Critical couplings of the tail 1/r⁸ with interior 5 − 4r², from Birman–Schwinger traces

In the continuum in three dimensions, H = −∇² − g v(r) (ħ = 1, mass ½), with v(r) = 5 − 4r² for r < 1 and v(r) = 1/r⁸ beyond. Bound states with ℓ = 3 appear at couplings g₁ < g₂ < …. Bound the first two from the sums Tₙ = Σⱼ gⱼ⁻ⁿ, then repeat for ℓ = 4 and for ℓ = 5.

Bounds are rounded outwards (lower ones down, upper ones up). Percentages come from the printed numbers.

At zero energy and r < 1 the radial function is r³f, with f″ + 8f′/r = −g v f and f(0) = 1, and for r > 1 the decaying radial function is h/r⁴, with h″ − 6h′/r = −g v h and h(∞) = 1. They match when the Jost function D(g) = f h + (f′h − f h′)/7, at r = 1, vanishes. In f = Σ(−g)ⁿfₙ and h = Σ(−g)ⁿhₙ, each order multiplies by v and then turns r^p into r^(p+2)/((p + 2)(p + 9)) inside, and r^(−p) into r^(2−p)/((p − 2)(p + 5)) outside. With D = Σ(−g)ⁿdₙ:

f₁ = 5r²/18 − r⁴/11 and h₁ = 1/(78r⁶), so at r = 1, f₁ = 37/198, f₁′ = 19/99, h₁′ = −1/13
d₁ = 3/14 + 1/42 = 5/21 ≈ 0.2380952
f₂ = 25r⁴/792 − 155r⁶/7722 + r⁸/330 and h₂ = 1/(17784r¹²), so at r = 1, f₂ = 2243/154440, f₂′ = 43/1430, h₂′ = −1/1482
d₂ = 313/16632 + 173/36036 + 1/6552 = 1285/54054 ≈ 0.02377252
f₃ = 125r⁶/61776 − 175r⁸/92664 + 67r¹⁰/119340 − r¹²/18810 and h₃ = 1/(8002800r¹⁸), so at r = 1, f₃ = 192499/299304720, f₃′ = 300583/149652360, h₃′ = −1/444600
d₃ = 2011/2162160 + 439/1095120 + 1/33264 + 1/2240784 = 90887/66756690 ≈ 0.001361467
d₄ ≈ 0.00005130045, d₅ ≈ 1.377221×10⁻⁶, d₆ ≈ 2.777206×10⁻⁸

Decimals are shown rounded, and later steps use unrounded values. D is the determinant Π(1 − g/gⱼ) of a positive kernel, so T₁ = d₁, T₂ = d₁T₁ − 2d₂, and so on by Newton's identities:

T₂ = 25/441 − 1285/27027 = 1730/189189 ≈ 0.009144295
T₃ = 8650/3972969 − 6425/1135134 + 90887/22252230 = 327919/545179635 ≈ 0.0006014880
T₄ ≈ 0.000143211425 − 0.000217382967 + 0.000324158701 − 0.000205201799 ≈ 0.00004478536
T₅ ≈ 3.485656×10⁻⁶, T₆ ≈ 2.763336×10⁻⁷

Positivity means Tₙ^(−1/n) < g₁ < Tₙ₋₁/Tₙ. By Bonferroni's inequalities, the first zero of D cut off at order n is a lower bound for odd n and an upper one for even n. A validated node count gives 12.4196 < g₁ < 12.4197, and brackets give each printed bound's relative error, from the middle of that interval.

n | Tₙ^(−1/n) | Tₙ₋₁/Tₙ | zero at order n
1 | 4.2 (66%) | none | 4.2 (66%)
2 | 10.4 (16%) | 26.1 (110%) | none
3 | 11.84 (4.7%) | 15.3 (23%) | 7.2 (42%)
4 | 12.22 (1.6%) | 13.5 (8.7%) | none
5 | 12.346 (0.59%) | 12.85 (3.5%) | 10.2 (18%)
6 | 12.390 (0.24%) | 12.62 (1.6%) | none

Four traces also define a 2×2 Ritz problem, (T₁ − gT₂)(T₃ − gT₄) = (T₂ − gT₃)², or g² − 108.1420g + 1248.217 = 0. Its roots G₁ ≈ 13.13866 and G₂ ≈ 95.003 give g₁ ≤ 13.14, 1.5 times closer than T₃/T₄, and g₂ ≤ 95.1. Taking G₂⁻⁴ ≈ 1.23×10⁻⁸ out of T₄ raises that trace's bound from 12.22407 to g₁ ≥ 12.22491, which removes 0.43% of its error. Taking G₁⁻³ ≈ 0.00044091 out of T₃ gives g₂ ≥ 18.3, which is 28% below the node count's g₂ ≈ 25.454.

For ℓ = 4, the divisors are (p + 2)(p + 11) and (p − 2)(p + 7), and D = f h + (f′h − f h′)/9:
f₁ = 5r²/22 − r⁴/13 and h₁ = 1/(90r⁶), so at r = 1, f₁ = 43/286, f₁′ = 21/143, h₁′ = −1/15
d₁ = 1/6 + 1/54 = 5/27 ≈ 0.1851852
f₂ = 25r⁴/1144 − 37r⁶/2574 + r⁸/442 and h₂ = 1/(22680r¹²), so at r = 1, f₂ = 155/15912, f₂′ = 281/14586, h₂′ = −1/1890
d₂ = 367/30888 + 229/77220 + 1/9720 = 1039/69498 ≈ 0.01495007
f₃ = 25r⁶/20592 − 205r⁸/175032 + 3011r¹⁰/8314020 − r¹²/27846 and h₃ = 1/(11022480r¹⁸), so at r = 1, f₃ = 9547/25865840, f₃′ = 2859/2586584, h₃′ = −1/612360
d₃ = 287/583440 + 9649/47258640 + 1/61776 + 1/3674160 = 159109/223297074 ≈ 0.0007125440
d₄ ≈ 0.00002284352
T₂ = 25/729 − 1039/34749 = 458/104247 ≈ 0.004393412
T₃ = 2290/2814669 − 5195/1876446 + 159109/74432358 = 5563/30449601 ≈ 0.0001826953
T₄ ≈ 0.00003383247 − 0.00006568182 + 0.0001319526 − 0.00009137407 ≈ 8.729180×10⁻⁶
Then g² − 163.6457g + 2921.683 = 0, so 18.39 ≤ g₁ ≤ 20.4 and, from T₃, 24.8 ≤ g₂ ≤ 144.

For ℓ = 5, the divisors are (p + 2)(p + 13) and (p − 2)(p + 9), and D = f h + (f′h − f h′)/11:
f₁ = 5r²/26 − r⁴/15 and h₁ = 1/(102r⁶), so at r = 1, f₁ = 49/390, f₁′ = 23/195, h₁′ = −1/17
d₁ = 3/22 + 1/66 = 5/33 ≈ 0.1515152
f₂ = 5r⁴/312 − 43r⁶/3978 + r⁸/570 and h₂ = 1/(28152r¹²), so at r = 1, f₂ = 10537/1511640, f₂′ = 1673/125970, h₂′ = −1/2346
d₂ = 421/51480 + 293/145860 + 1/13464 = 449/43758 ≈ 0.01026098
f₃ = 25r⁶/31824 − 235r⁸/302328 + 3931r¹⁰/15872220 − r¹²/39330 and h₃ = 1/(14695344r¹⁸), so at r = 1, f₃ = 336599/1460244240, f₃′ = 486667/730122120, h₃′ = −1/816408
d₃ = 3227/11085360 + 39841/339212016 + 1/102960 + 1/5574096 ≈ 0.0004184482
d₄ ≈ 0.00001166271
T₂ = 25/1089 − 449/21879 = 586/240669 ≈ 0.002434879
T₃ = 2930/7942077 − 2245/1444014 + 6121277/4876172730 ≈ 0.00006957164
T₄ ≈ 0.00001054116 − 0.00002498425 + 0.00006340124 − 0.00004665083 ≈ 2.307320×10⁻⁶
Then g² − 231.6630g + 5929.951 = 0, so 25.65 ≤ g₁ ≤ 29.4 and, from T₃, 32.2 ≤ g₂ ≤ 203.

In these two cases node counts give g₁ ≈ 18.876 and 26.609, and g₂ ≈ 34.540 and 44.902, so g₂/g₁ goes from 2.05 to 1.83 and 1.69. Bargmann's 1/T₁ now falls short of g₁ by 71% and 75%, and T₂^(−1/2) by 20% and 24%. These intervals don't order the second ℓ = 3 level and the first ℓ = 5 level, which the node count puts at g ≈ 25.454 and 26.609.